Whole electrons as constraints: quintet ReO⁺ as its bond stretches, (10e, 9o)

The bond length is set to r = 1.69, 3.4, 4.2 and 5.4 Å. At each point H is the Coulomb Hamiltonian of 10 electrons in the 9 active orbitals of a ⁵B₂ CASSCF/def2-SVP (core potential on Re) solution, with 6 inner orbitals (4 a₁, 1 b₁, 1 b₂) kept full. This finite model is defined by its integrals in double precision, and its lower bounds say nothing about the continuum.

The active orbitals are rotated to diagonalize their Löwdin population on one side of the bond, A (Re), assigned to A if that exceeds ½, and made natural within each side. At 5.4 Å, A has orbitals 1, 2, 3, 4, 5 and 6 of these (C2v labels):
1 (a₁): Re 6sσ
2 (a₁): Re 5dδ
3 (a₁): Re 5dσ
4 (a₂): Re 5dδ
5 (b₁): Re 5dπ
6 (b₂): Re 5dπ
7 (b₁): O 2pπ
8 (b₂): O 2pπ
9 (a₁): O 2pσ

E(r) is H's lowest quintet eigenvalue, in millihartree (mEh) from −152.109 hartree, and the stretching energy is E(5.4 Å) − E(1.69 Å). Do the density-matrix lower bounds share out fractions of an electron, and what does it buy to forbid that?

Energy bounds are rounded outwards (lower ones down, upper ones up). The gaps and percentages that follow come from the printed numbers, and are rounded up where marked ≤.

⟨H⟩ is linear in the one- and two-electron density matrices (the moments), so its minimum under conditions that every state obeys is a lower bound, here certified in interval arithmetic. The minimizing moments are called the optimum. With annihilators a, occupations n = a†a and their total N, ⟨B†B⟩ ≥ 0 for any linear combination B of monomials aa (D), a†a† (Q) or a†a (G). For aaa (T1) or a†aa (T2), the three-electron terms cancel in ⟨B†B + BB†⟩ ≥ 0. T2′ is ⟨B†B + CC†⟩ ≥ 0, where C is of type a†aa and B adds single annihilators to it. The moments are averaged over the quintet (Ψ's below, too), and obey the sum rules ⟨S²⟩ = 6 and ⟨X(N − 10)⟩ = 0 for X = 1 or a†a.

A count K, meaning a sum of occupations with integer coefficients, has integer eigenvalues, so ⟨(K − j)(K − j − 1)⟩ ≥ 0 for every whole j. This cut is linear in the moments. It says that if ⟨K⟩ has the fractional part f, then K's variance is at least f(1 − f), where G only asks for 0.

Full CI gives a numerically exact trial state Ψ, and a stretching energy of 85.576 mEh. Each lower bound below is followed by its gap to the trial energy, as a share of that. N_A counts the active electrons on A, and is listed by its mean and variance (rounded and uncertified). A ! marks a variance that no state could have.
r | E ≤ | N_A in Ψ | E ≥ by DQG | its N_A | E ≥ by DQG+T1+T2′ | its N_A
1.69 Å | −0.17 | 5.721, 0.504 | −29.8 (35%) | 5.762, 0.433 | −4.13 (4.6%) | 5.729, 0.485
3.4 Å | 84.494 | 6.000, 0.007 | 82.892 (1.9%) | 6.004, 0.010 | 84.481 (0.015%) | 6.000, 0.007
4.2 Å | 85.254 | 6.000, 0.001 | 84.598 (0.77%) | 6.029, 0.002 ! | 85.180 (0.086%) | 6.012, 0.001 !
5.4 Å | 85.406 | 6.000, 0.000 | 83.961 (1.7%) | 6.056, 0.000 ! | 84.627 (0.91%) | 6.041, 0.000 !
So at 5.4 Å, DQG and DQG+T1+T2′ share the charge between the sides as no state or mixture of states could.

At 5.4 Å, Ψ has the leading weights |111111211⟩ 1.00 (digits are occupations), and the mean occupations 1.00, 1.00, 1.00, 1.00, 1.00, 1.00, 2.00, 1.00, 1.00. The DQG optimum has 1.00, 1.01, 1.01, 1.01, 1.01, 1.01, 1.90, 1.02, 1.02. A search over coefficients 0 and ±1 now adds, at first one at a time, cuts that are violated by over 0.001 (n with no arrow counts both spins). Each line describes the optimum under the cuts above it, only the first few are shown, and a sum marked ≈ was taken before rounding. From DQG, each line's cut is the best of up to six tried, except an opening one for N_A.

From DQG, where E ≥ 83.961:
K = N_A = n₁ + n₂ + n₃ + n₄ + n₅ + n₆ has the mean 6.056 and the variance 0.000, below 0.056×0.944 = 0.053 (in Ψ, 6.000 and 0.000). Imposing ⟨(K − 6)(K − 7)⟩ ≥ 0 gives E ≥ 85.400, with 99.6% of the gap closed.
K = n₁↑ + n₃↑ + n₉↑ − n₁↓ − n₉↓ has the mean 0.500 and the variance 0.131, below 0.500×0.500 = 0.250 (in Ψ, 0.500 and 1.250). Imposing ⟨K(K − 1)⟩ ≥ 0 gains next to nothing.

From DQG+T1+T2′, where E ≥ 84.627:
K = N_A = n₁ + n₂ + n₃ + n₄ + n₅ + n₆ has the mean 6.041 and the variance 0.000, below 0.041×0.959 = 0.039 (in Ψ, 6.000 and 0.000). Imposing ⟨(K − 6)(K − 7)⟩ ≥ 0 gives E ≥ 85.405, with 99.9% of the gap closed.

At 3.4 Å, the orbitals are 1 [Re 5dσ, a₁], 2 [Re 5dπ, b₁], 3 [Re 5dπ, b₂], 4 [Re 5dδ, a₁], 5 [Re 5dδ, a₂], 6 [Re 6sσ, a₁], 7 [O 2pπ, b₁], 8 [O 2pσ, a₁] and 9 [O 2pπ, b₂], with the first 6 on A. Ψ has the leading weights |111111211⟩ 0.993, |111110221⟩ 0.0022, |211111201⟩ 0.0022, |111112201⟩ 0.0013, and the mean occupations 1.00, 1.00, 1.00, 1.00, 1.00, 1.00, 2.00, 1.00, 1.00. The DQG optimum has 1.00, 1.00, 1.00, 1.00, 1.00, 1.00, 1.98, 1.02, 1.00.

From DQG, where E ≥ 82.892:
K = n₁↑ + n₆↑ + n₈↑ has the mean 0.502 + 0.499 + 0.508 ≈ 1.508 and, from its terms' variances and covariances, the variance 0.250 + 0.250 + 0.250 + 2(0.081 − 0.184 − 0.181) ≈ 0.184, below 0.508×0.492 = 0.250 (in Ψ, 1.500 and 0.463). Imposing ⟨(K − 1)(K − 2)⟩ ≥ 0 gives E ≥ 82.907, with 0.9% of the gap closed.
K = n₂ + n₇ + n₉ − n₄ has the mean 2.9819 and the variance 0.0084, below 0.9819×0.0181 = 0.0178 (in Ψ, 2.9999 and 0.0003). Imposing ⟨(K − 2)(K − 3)⟩ ≥ 0 gives E ≥ 82.915, with 1.4% of the gap closed so far.
K = n₄ + n₇ + n₉ − n₂ − n₅ has the mean 1.9808 and the variance 0.0106, below 0.9808×0.0192 = 0.0188 (in Ψ, 1.9994 and 0.0012). Imposing ⟨(K − 1)(K − 2)⟩ ≥ 0 gives E ≥ 82.926, with 2.1% of the gap closed so far.
K = n₁ + n₂ + n₃ + n₄ + n₆ + n₈ − n₅ has the mean 5.0171 and the variance 0.0088, below 0.0171×0.9829 = 0.0168 (in Ψ, 5.0004 and 0.0005). Imposing ⟨(K − 5)(K − 6)⟩ ≥ 0 gives E ≥ 82.934, with 2.6% of the gap closed so far.
K = n₇ + n₉ − n₅ has the mean 1.9834 and the variance 0.0122, below 0.9834×0.0166 = 0.0163 (in Ψ, 1.9996 and 0.0005). Imposing ⟨(K − 1)(K − 2)⟩ ≥ 0 gives E ≥ 82.950, with 3.6% of the gap closed so far.

The lower bounds after up to 63 such cuts each (at most 12 a round), with the share of each gap that the cut for N_A alone closes, and that all of them close (– if the search found none violated by over 0.001 at the start, or there was no gap):
r | DQG and cuts | N_A alone | all cuts | DQG+T1+T2′ and cuts | N_A alone | all cuts
1.69 Å | −28.6 (33%) | – | 4.0% | −3.88 (4.3%) | – | 6.3%
3.4 Å | 82.962 (1.8%) | – | 4.4% | 84.481 (0.015%) | – | –
4.2 Å | 85.002 (0.29%) | 60% (E ≥ 84.989) | 62% | 85.247 (0.0082%) | 91% (E ≥ 85.247) | 91%
5.4 Å | 85.401 (0.0058%) | 99.6% (E ≥ 85.400) | 99.7% | 85.405 (≤ 0.0012%) | 99.9% (E ≥ 85.405) | 99.9%

At 5.4 Å, DQG with cuts (23 s, the whole search included) is tighter than DQG+T1+T2′ without (8.1 s). In this orbital space the stretching energy is at least 83.961 − (−0.17) = 84.131 mEh by DQG, and at least 85.405 − (−0.17) = 85.575 by DQG+T1+T2′ and cuts.